Ground-state bootstrap of a triangle of quartic oscillators

On the whole of ℝ³, with ħ = 1, H = 0.5p_x² + 0.125p_y² + 0.5p_z² + V and
  V = (x² + y² + z²) + (x⁴ + y⁴ + z⁴) + 3[(x² − y²)² + (x² − z²)² + (y² − z²)²].
Bound the ground energy E₀ on both sides.

Bounds, including derived ones, are rounded outwards (lower ones down, upper ones up). Widths, growth factors and percentages come from the printed numbers, and keep two significant digits.

Expanded, V = 7x⁴ − 6x²y² − 6x²z² + 7y⁴ − 6y²z² + 7z⁴ + x² + y² + z². The ground state is invariant under z → −z, y → −y, x → −x and (x, z) → (z, x). The partial derivatives of V are
  V_x = 28x³ − 12xy² − 12xz² + 2x
  V_y = −12x²y + 28y³ − 12yz² + 2y
  V_z = −12x²z − 12y²z + 28z³ + 2z
Stationarity, ⟨[H, O]⟩ = 0, gives
  O = xp_x: ⟨p_x²⟩ = 28⟨x⁴⟩ − 12⟨x²y²⟩ − 12⟨x²z²⟩ + 2⟨x²⟩
  O = yp_y: ⟨p_y²⟩ = −48⟨x²y²⟩ + 112⟨y⁴⟩ − 48⟨y²z²⟩ + 8⟨y²⟩
So E₀ = ⟨ε⟩, with ε = 21x⁴ − 18x²y² − 18x²z² + 21y⁴ − 18y²z² + 21z⁴ + 2x² + 2y² + 2z².

Every state has ⟨O†O⟩ ≥ 0, and the ground state also has ⟨O†[H, O]⟩ ≥ 0, as O cannot lower its energy. For O = ∂_x + W, with a polynomial W, these are ⟨P⟩ ≥ 0 and ⟨N⟩ ≥ 0, where
  P = xV_x + W² − W_x, N = ½V_xx − 2WV_x + 0.5W_x² + 0.125W_y² + 0.5W_z², and likewise in the other variables, with their own ⟨p²⟩ from above as the first term of P.

From below:
  O = ∂_x + 1.9x: P₁ = 28x⁴ − 12x²y² − 12x²z² + 5.61x² − 1.9
  O = ∂_y + 2.4y: P₂ = −48x²y² + 112y⁴ − 48y²z² + 13.76y² − 2.4
  O = ∂_z + 1.9z: P₃ = −12x²z² − 12y²z² + 28z⁴ + 5.61z² − 1.9
  ε − 0.5P₁ − 0.125P₂ − 0.5P₃ = 7x⁴ − 6x²y² − 6x²z² + 7y⁴ − 6y²z² + 7z⁴ − 0.805x² + 0.28y² − 0.805z² + 2.2
This equals 2 + vᵀGv, where the positive pivots of G's Gaussian elimination show that it is a sum of squares:
  v = (z², y², x², 1), G = [7, −3, −3, −0.4025; −3, 7, −3, 0.14; −3, −3, 7, −0.4025; −0.4025, 0.14, −0.4025, 0.2], pivots ≈ 7.0, 5.7, 2.5, 0.033
Hence E₀ ≥ 2.

From above:
  O = ∂_x + 6.2x: N₄ = −347.2x⁴ + 148.8x²y² + 148.8x²z² + 17.2x² − 6y² − 6z² + 20.22
  O = ∂_y + 11y: N₅ = 264x²y² − 616y⁴ + 264y²z² − 6x² − 2y² − 6z² + 16.125
  O = ∂_z + 6.2z: N₆ = 148.8x²z² + 148.8y²z² − 347.2z⁴ − 6x² − 6y² + 17.2z² + 20.22
  −ε − 0.1N₄ − 0.06N₅ − 0.1N₆ = 13.72x⁴ − 12.72x²y² − 11.76x²z² + 15.96y⁴ − 12.72y²z² + 13.72z⁴ − 2.76x² − 0.68y² − 2.76z² − 5.0115
This equals −6.8 + vᵀGv:
  v = (z², y², x², 1), G = [13.72, −6.36, −5.88, −1.38; −6.36, 15.96, −6.36, −0.34; −5.88, −6.36, 13.72, −1.38; −1.38, −0.34, −1.38, 1.7885], pivots ≈ 14, 13, 4.9, 0.12
Hence E₀ ≤ 6.8.

Give weight 1 to x, y and z and weight 2 to each momentum. Both conditions, for all O up to a total weight, and stationarity, for products of two such O, form a semidefinite program in the moments. Its least and greatest ⟨H⟩ bound E₀, and its duals are checked exactly. The width between the bounds is relative to the zero-point energy, E₀ − min V ≈ 3.14.

constraints | free moments | lower | upper | width | seconds
⟨V⟩ with position moments only | 6 | 0 | none | — | 0.03
weight 2, without ⟨O†[H, O]⟩ ≥ 0 | 6 | 2.03 | none | — | 0.03
weight 2 (13 operators) | 6 | 2.03 | 6.64 | 1.5 | 0.05
weight 3 (32 operators) | 14 | 3.119 | 3.30 | 0.058 | 0.1
weight 4 (71 operators) | 27 | 3.13488 | 3.1394 | 0.0014 | 0.3
weight 5 (140 operators) | 49 | 3.1351484 | 3.135187 | 1.2×10⁻⁵ | 1
weight 6 (259 operators) | 81 | 3.13515164 | 3.13515187 | 7.3×10⁻⁸ | 5

Trial states give E₀ ≤ 3.146 (Hartree product) and E₀ ≤ 3.13515169 (24 oscillator states a variable). The bootstrap's upper bound passes the first at weight 4.

With constraints left out at weight 4, each bound's distance from the opposite end of the best interval, [3.13515164, 3.13515169], grows by the factor in brackets:

restriction | lower | upper
momenta appear in no product | 3.103 (×120) | 6.64 (×820)
no product of two momenta | 3.1335 (×6.1) | 3.1412 (×1.4)
no O above weight 2 mixes variables | 3.048 (×320) | 3.41 (×65)
⟨O†O⟩ only to weight 3 | 3.120 (×56) | 3.200 (×15)
no O of weight 4 acts on x or z | 3.121 (×52) | 3.28 (×34)

The same constraints bound other means. The further columns are uncertified.

mean of | certified at weight 4 | a loose optimum at weight 2, without ⟨O†[H, O]⟩ ≥ 0 | Hartree product state
x² | [0.15659, 0.15745] | 0.2599 | 0.16
y² | [0.10504, 0.10603] | 0.20 | 0.10
x²y² | [0.01747, 0.01783] | 0.053 | 0.016
x²z² | [0.02609, 0.02651] | 0.068 | 0.024
x⁴ | [0.06619, 0.06644] | 0.06753 | 0.065
p_x² | [1.6421, 1.6449] | 0.96 | 1.65

The loose optimum has ⟨x⁴⟩/⟨x²⟩² = 1.00, as if |x| took a single value, while the true ratio is in [2.669, 2.710]. The covariance of x² and y² is in [0.00077, 0.00139], so they are correlated. A Gaussian with variances 0.15, 0.097 and 0.15 gives E₀ ≤ 3.2189, above the best upper bound by 2.7% of the zero-point energy.